Quantum bond vibrations in a C₂₈H₁₆⁻ skeleton with seven six-membered rings

In a Su–Schrieffer–Heeger model without Coulomb terms, 29 π electrons in all, each of spin ½, move on 28 carbon atoms, bonded along 1–2–3–4–5–6–7–8–9–10–1, 4–9, 6–14–15–16–17–18–19–20–21–22–23–24–11–12–13–14, 7–11, 12–21, 13–18, 15–28–27–26–25–16. The one-electron matrix h has −t on each of the 34 bonds, and each t is the coordinate of its own untruncated oscillator, with the potential (t − 1)²/κ and the quantum ω. In units of an unstrained bond's hopping, κ = 0.4 and ω = 0.1. Enclose the ground energy E, counted from the free oscillators' zero-point energy.

Bounds are rounded outwards (lower ones down, upper ones up), and both terms of a bond's energy are rounded so as to lower it. The tables' gaps come from the printed numbers.

At t = 1, det(x + h) = (x − 1)²(x + 1)²(x²⁴ − 32x²² + 444x²⁰ − 3519x¹⁸ + 17664x¹⁶ − 58828x¹⁴ + 132310x¹² − 200430x¹⁰ + 199968x⁸ − 125301x⁶ + 45242x⁴ − 8072x² + 529). The occupied Hückel levels are −2.639, −2.302, −2.205, −1.888, −1.767, −1.456, −1.371, −1.291, −1.179, −1.000, −1.000, −0.849, −0.514, −0.389, 0.389, the last singly, which before rounding give −39.308. A Lewis structure that doubles 1–10, 2–3, 4–9, 5–6, 7–8, 11–24, 12–21, 13–14, 15–28, 16–25, 17–18, 19–20, 22–23, at t = 1.4, gives E ≤ −13·2.4 = −31.2.

At any geometry the electrons' energy is at least −tr|X| + μ, with X = h − μ, and tr|X| ≤ tr(A + XA⁻¹X)/2 for every matrix A > 0. That is quadratic in the t's, so H lies above a set of softened harmonic oscillators. For μ = 0 and a diagonal A, each atom adds −A/2. A bond gains −ct², with c the mean of 1/A on its two atoms, and its ground energy is −c/(1 − κc) + (ω/2)(√(1 − κc) − 1).
A = 2, as in McClelland's bound, gives E ≥ −28·1 − 34(0.625 + 0.0053) = −49.4302. Better, take A = 1.8 on the 16 atoms with two bonds and 2.2 on the twelve atoms with three bonds:
nine bonds of type 2–2: c = 5/9, 1 − κc = 7/9, energy −0.7143 − 0.006
14 bonds of type 2–3: c = 50/99, 1 − κc = 79/99, energy −0.633 − 0.0054
eleven bonds of type 3–3: c = 5/11, 1 − κc = 9/11, energy −0.5556 − 0.0048
So E ≥ −(16·1.8 + 12·2.2)/2 − 9·0.7203 − 14·0.6384 − 11·0.5604 = −49.1847.

From above, relaxing the bonds to t = 1 + κp, with p the bond order, moves the levels to −3.21, −2.83, −2.71, −2.32, −2.20, −1.79, −1.71, −1.61, −1.46, −1.23, −1.22, −1.07, −0.68, −0.49, 0.49, at an elastic cost of 4.634. From the unrounded levels, that determinant gives E ≤ −43.935, and mixing in states with one phonon and one electron–hole pair gives E ≤ −44.010 (40 ms). The tables give upper minus lower bound relative to the upper bound's gain over Hückel, here 4.702. The choice A = |X|, with μ at the Fermi level, makes the inequality exact at one geometry, but here μ lies on the half-filled level, so |X| is singular. The first two rows are worked above, and the last bound is a separate certificate with a full matrix A.
A | E ≥ | gap
a number | −49.4302 | 115%
by number of bonds | −49.1847 | 110%
optimized (40 ms) | −44.389 | 8.1%

The optimized A leaves frequencies of 0.65 to 0.90 times ω. Against the determinant it loses 0.454, 24% of that in the potential's minimum and 76% in zero-point energy, while the phonon admixture gains 0.075. Uncertified:
bonds | relaxed t | mean t in the lower bound
1–2, 17–18 | 1.23 | 1.24
1–10, 2–3 | 1.29 | 1.29
3–4, 12–21 | 1.21 | 1.21
4–5, 15–28 | 1.24 | 1.23
4–9, 6–7, 12–13, 18–19 | 1.20 | 1.20
5–6 | 1.24 | 1.25
6–14, 14–15 | 1.19 | 1.19
7–8 | 1.27 | 1.26
7–11 | 1.16 | 1.17
8–9, 9–10, 13–14, 16–17, 16–25 | 1.22 | 1.22
11–12 | 1.22 | 1.21
11–24 | 1.25 | 1.25
13–18, 15–16, 20–21 | 1.21 | 1.20
19–20 | 1.30 | 1.30
21–22 | 1.23 | 1.23
22–23 | 1.28 | 1.27
23–24 | 1.25 | 1.26
25–26 | 1.28 | 1.28
26–27 | 1.25 | 1.24
27–28 | 1.27 | 1.27

one change | range of relaxed t | E ≥, optimized A | E ≤ | gap
ω = 0.03 | as above | −44.123 | −43.959 | 3.5%
ω = 0.3 | as above | −45.008 | −44.135 | 18%
ω = 0.5 | as above | −45.557 | −44.237 | 27%
ω = 1 | as above | −46.813 | −44.436 | 46%
κ = 0.1 | 1.04 to 1.07 | −40.623 | −40.485 | 12%
κ = 0.2 | 1.08 to 1.15 | −41.889 | −41.661 | 9.7%
κ = 0.3 | 1.12 to 1.22 | −43.142 | −42.836 | 8.7%
κ = 1.2 | 1.43 to 1.93 | −54.272 | −53.393 | 6.2%
κ = 1.5 | 1.51 to 2.19 | −57.975 | −56.915 | 6.0%